Young-diagram inequalities for an SU(3) strip with three sites, one triangle and one square per cell

For each n ∈ ℤ, the sites aₙ, bₙ and cₙ have three states (colours), P swaps two sites, and

H = Σₙ [−3 [P(aₙ, bₙ) + P(aₙ, cₙ) + P(bₙ, aₙ₊₁)] + 2 [P(aₙ, aₙ₊₁) + P(cₙ, bₙ₊₁)]].

Bound the ground-state energy per cell, e, in exact rationals.

Bounds and percentage ranges are rounded outwards (lower ends down, upper ends up). The gap and percentages come from the printed bounds.

Averaged over n, let x = ⟨P(aₙ, bₙ)⟩, y = ⟨P(aₙ, cₙ)⟩, z = ⟨P(aₙ, aₙ₊₁)⟩, u = ⟨P(bₙ, aₙ₊₁)⟩ and v = ⟨P(cₙ, bₙ₊₁)⟩, so that e = −3x − 3y + 2z − 3u + 2v. A block here is two groups of sites, with one coupling inside each and one between them. The sum P(A) of all swaps in a group equals Σ(column − row) over the boxes of its Young diagram, which has at most three rows and is written by row lengths. The swaps across are P(A; B) = P(A ∪ B) − P(A) − P(B), and α⊗β → γ gives the diagrams of A, B and A ∪ B. A block's lowest level is a linear inequality on the means, and a linear program combines these.

Single bonds give x ≤ 1, y ≤ 1, z ≥ −1, u ≤ 1 and v ≥ −1, so e ≥ −3 − 3 − 2 − 3 − 2 = −13.

Blocks of three sites:
- −2P(a₁, a₂; b₁) + P(a₁, a₂) is least for [11]⊗[1] → [21], at −2(0 + 1) + (−1) = −3, tied with [2]⊗[1] → [3], so −2x + z − 2u ≥ −3 (the last optimum had −5).
Then e = (3/2)(−2x + z − 2u) − 3y + (1/2)z + 2v ≥ −9/2 − 3 − 1/2 − 2 = −10. An optimal point is x = 0, y = 1, z = −1, u = 1, v = −1. Such blocks of four, five or six gain nothing in x, y, z, u and v alone.

All two-group blocks of up to six among seven consecutive sites (ordered a₁, b₁, c₁, a₂, …), with 18 unknowns, stay at −10.

From above, take products of antisymmetrized blocks. A swap is −1 inside one, and between blocks its mean is the chance of equal colours. Periods of 1, 2, 3 and 4 cells were searched.
- Single sites, repeated every four cells: give colour 1 to a₁, b₁, c₁, a₂, c₂, b₄ and colour 2 to b₂, a₃, b₃, c₃, a₄, c₄. Then x = (2×1 + 2×0)/4 = 1/2, y = 1, z = (2×1 + 2×0)/4 = 1/2, u = 1 and v = 0, so e ≤ −13/2 = −6.5.
- Pairs, repeated every two cells: antisymmetrize a₁a₂ in colours {1, 2}, c₁b₂ in colours {1, 2} and c₂b₃ in colours {1, 2}. Then x = 1/2, y = 1/2, z = (−1 + 1/2)/2 = −1/4, u = 1/2 and v = −1, so e ≤ −7.
- Up to three sites: nothing lower was found.

Numerically, weighted clusters of 9 sites certify e ≥ −8.780 (1 s for the best cluster tried), and a matrix-product state of bond dimension 32 certifies e ≤ −8.485 (3 s). The gap between the rational bounds −10 and −7 is 3.00, about 44% of the best upper bound's depth below the infinite-temperature energy of −5/3. By the numerical bounds, the rational lower bound's own error is 40 to 51% of that gap.

The matrix-product state has x = 0.7175, y = 0.8645, z = −0.1868, u = 0.5833 and v = −0.8079 (uncertified). Its excess over −10 is the sum of each inequality's slack times its multiplier:

inequality | slack | multiplier | product
−2x + z − 2u ≥ −3 | 0.2116 | 3/2 | 0.3174
y ≤ 1 | 0.1355 | 3 | 0.4065
z ≥ −1 | 0.8132 | 1/2 | 0.4066
v ≥ −1 | 0.1921 | 2 | 0.3842

These products, from the rounded means, add up to 1.5147.

With coupling J on the z and v bonds, e = −3x − 3y + Jz − 3u + Jv. The inequalities above give:

J | optimal x, y, z, u, v | e ≥
0 to 3/2 | 1, 1, 1, 1, −1 | −9
3/2 to 12 | 0, 1, −1, 1, −1 | −6 − 2J